A sum of squares for a Heisenberg magnet on an open ladder of four rungs

Site i has spin sᵢ and spin vector Sᵢ (ħ = 1). Enclose the lowest eigenvalue E₀ of
  (a) H = 3S₁·S₂ + 3S₁·S₃ + 3S₂·S₄ + S₃·S₄ + S₃·S₅ + S₄·S₆ + S₅·S₆ + 3S₅·S₇ + 3S₆·S₈ + 3S₇·S₈, with all spins 1/2
  (b) H = S₁·S₂ + 2S₁·S₃ + 2S₂·S₄ + S₃·S₄ + 2S₃·S₅ + 2S₄·S₆ + S₅·S₆ + 2S₅·S₇ + 2S₆·S₈ + S₇·S₈, with all spins 1/2

Bounds are rounded outwards (lower ones down, upper ones up). Percentages come from the rounded numbers as printed.

(a) The aim is to write the energy as a constant plus squares A†A, whose means cannot be negative. Write [i j] for 4Sᵢ·Sⱼ. For spins ½, [i j]² = 3 − 2[i j] and [i j][j k] + [j k][i j] = 2[i k]. H is unchanged by the site permutations (1 2)(3 4)(5 6)(7 8) and (1 7)(2 8)(3 5)(4 6). Average the ground state over the group that these generate, and write ≃ between operators that then have equal means. Let K = 4H ≃ 6[1 2] + 12[1 3] + 2[3 4] + 2[3 5], and take
  A₁ = 7 + [4 6] + [5 6] + 2[6 8]
    A₁² = 67 + 12[4 6] + 12[5 6] + 20[6 8] + 2[4 5] + 4[4 8] + 4[5 8] ≃ 67 + 12[3 5] + 12[3 4] + 20[1 3] + 2[3 6] + 4[1 5] + 4[1 4]
  A₂ = 11 + 2[1 2] + 3[1 3]
    A₂² = 160 + 36[1 2] + 48[1 3] + 12[2 3] ≃ 160 + 36[1 2] + 48[1 3] + 12[1 4]
Let W = A₁² + A₂², and compare it with the energy term by term:
operator | coefficient in W | in 6K
[1 2] | 36 | 36
[1 3] | 20 + 48 = 68 | 72
[3 4] | 12 | 12
[3 5] | 12 | 12
[3 6] | 2 | 0
[1 5] | 4 | 0
[1 4] | 4 + 12 = 16 | 0
1 | 67 + 160 = 227 | 0
So 6K ≃ W − 227 + 4[1 3] − 2[3 6] − 4[1 5] − 16[1 4]. As ⟨W⟩ ≥ 0 and each bracket is −3 or 1, 4E₀ ≥ (−227 − 12 − 2 − 4 − 16)/6 = −87/2 = −43.5.

For an upper bound, take 2a + 3b + 2c, where a = (1,2)(3,4)(5,7)(6,8), b = (1,3)(2,4)(5,7)(6,8), c = (1,3)(2,4)(5,6)(7,8) are products of singlets (↑↓ − ↓↑)/√2. Between two of them, Sᵢ·Sⱼ is −3/4 or 3/4 times the overlap if their bonds link i to j in an odd or even number of steps, and otherwise 0. So
  ⟨a|H|a⟩ = (3/4)(−3 − 1 − 3 − 3) = −15/2
  ⟨a|b⟩ = 1/2, ⟨a|H|b⟩ = (3/8)(−3 − 3 − 3 − 1 − 3 − 3) = −6
  ⟨a|c⟩ = 1/4, ⟨a|H|c⟩ = (3/16)(−3 − 3 − 3 − 1 − 1 − 3 − 3 − 3) = −15/4
  ⟨b|H|b⟩ = (3/4)(−3 − 3 − 3 − 3) = −9
  ⟨b|c⟩ = 1/2, ⟨b|H|c⟩ = (3/8)(−3 − 3 − 1 − 3 − 3 − 3) = −6
  ⟨c|H|c⟩ = (3/4)(−3 − 3 − 1 − 3) = −15/2
and ⟨H⟩ = [4·(−15/2) + 12·(−6) + 8·(−15/4) + 9·(−9) + 12·(−6) + 4·(−15/2)]/[4 + 12·(1/2) + 8·(1/4) + 9 + 12·(1/2) + 4] = −315/31 ≤ −10.1612.

Hence −10.875 ≤ E₀ ≤ −10.1612, a gap of 7.0% of the trial energy's depth below the spectrum's mean (at 0). Numerically (uncertified) E₀ ≈ −10.3955, so the lower bound has 67% of the slack.

(b) Average as before. Let K = 4H ≃ 2[1 2] + 8[1 3] + 2[3 4] + 4[3 5], and take
  A₁ = [5 6] + 3[5 8]
    A₁² = 30 − 2[5 6] + 6[6 8] − 18[5 8] ≃ 30 − 2[3 4] + 6[1 3] − 18[1 4]
  A₂ = 3 + [6 7] + [6 8] + [7 8]
    A₂² = 18 + 6[6 7] + 6[6 8] + 6[7 8] ≃ 18 + 6[1 4] + 6[1 3] + 6[1 2]
  A₃ = 11 + 2[3 5] + [5 6] + 3[5 7]
    A₃² = 163 + 36[3 5] + 20[5 6] + 48[5 7] + 4[3 6] + 12[3 7] + 6[6 7] ≃ 163 + 36[3 5] + 20[3 4] + 48[1 3] + 4[3 6] + 12[1 5] + 6[1 4]
Let W = A₁² + 3A₂² + A₃²:
operator | in W | in 9K
[1 2] | 3·6 = 18 | 18
[1 3] | 6 + 3·6 + 48 = 72 | 72
[3 4] | −2 + 20 = 18 | 18
[3 5] | 36 | 36
[1 4] | −18 + 3·6 + 6 = 6 | 0
[3 6] | 4 | 0
[1 5] | 12 | 0
1 | 30 + 3·18 + 163 = 247 | 0
So 9K ≃ W − 247 − 4[3 6] − 12[1 5] − 6[1 4]. Thus 4E₀ ≥ (−247 − 4 − 12 − 6)/9 = −269/9 ≥ −29.8889.

For an upper bound, take a + 2b + c + d, where a = (1,2)(3,4)(5,7)(6,8), b = (1,3)(2,4)(5,7)(6,8), c = (1,2)(3,5)(4,6)(7,8), d = (1,3)(2,4)(5,6)(7,8). So
  ⟨a|H|a⟩ = (3/4)(−1 − 1 − 2 − 2) = −9/2
  ⟨a|b⟩ = 1/2, ⟨a|H|b⟩ = (3/8)(−1 − 2 − 2 − 1 − 2 − 2) = −15/4
  ⟨a|c⟩ = 1/4, ⟨a|H|c⟩ = (3/16)(−1 − 1 − 2 − 2 − 1 − 2 − 2 − 1) = −9/4
  ⟨a|d⟩ = 1/4, ⟨a|H|d⟩ = (3/16)(−1 − 2 − 2 − 1 − 1 − 2 − 2 − 1) = −9/4
  ⟨b|H|b⟩ = (3/4)(−2 − 2 − 2 − 2) = −6
  ⟨b|c⟩ = 1/8, ⟨b|H|c⟩ = (3/32)(−1 − 2 − 2 − 1 − 2 − 2 − 1 − 2 − 2 − 1) = −3/2
  ⟨b|d⟩ = 1/2, ⟨b|H|d⟩ = (3/8)(−2 − 2 − 1 − 2 − 2 − 1) = −15/4
  ⟨c|H|c⟩ = (3/4)(−1 − 2 − 2 − 1) = −9/2
  ⟨c|d⟩ = 1/4, ⟨c|H|d⟩ = (3/16)(−1 − 2 − 2 − 1 − 2 − 2 − 1 − 1) = −9/4
  ⟨d|H|d⟩ = (3/4)(−2 − 2 − 1 − 1) = −9/2
and ⟨H⟩ = [−9/2 + 4·(−15/4) + 2·(−9/4) + 2·(−9/4) + 4·(−6) + 4·(−3/2) + 4·(−15/4) − 9/2 + 2·(−9/4) − 9/2]/[1 + 4·(1/2) + 2·(1/4) + 2·(1/4) + 4 + 4·(1/8) + 4·(1/2) + 1 + 2·(1/4) + 1] = −87/13 ≤ −6.6923.

Hence −7.4723 ≤ E₀ ≤ −6.6923, a gap of 12% of the trial energy's depth below the spectrum's mean (at 0). Numerically E₀ ≈ −7.0023, so the lower bound has 60% of the slack.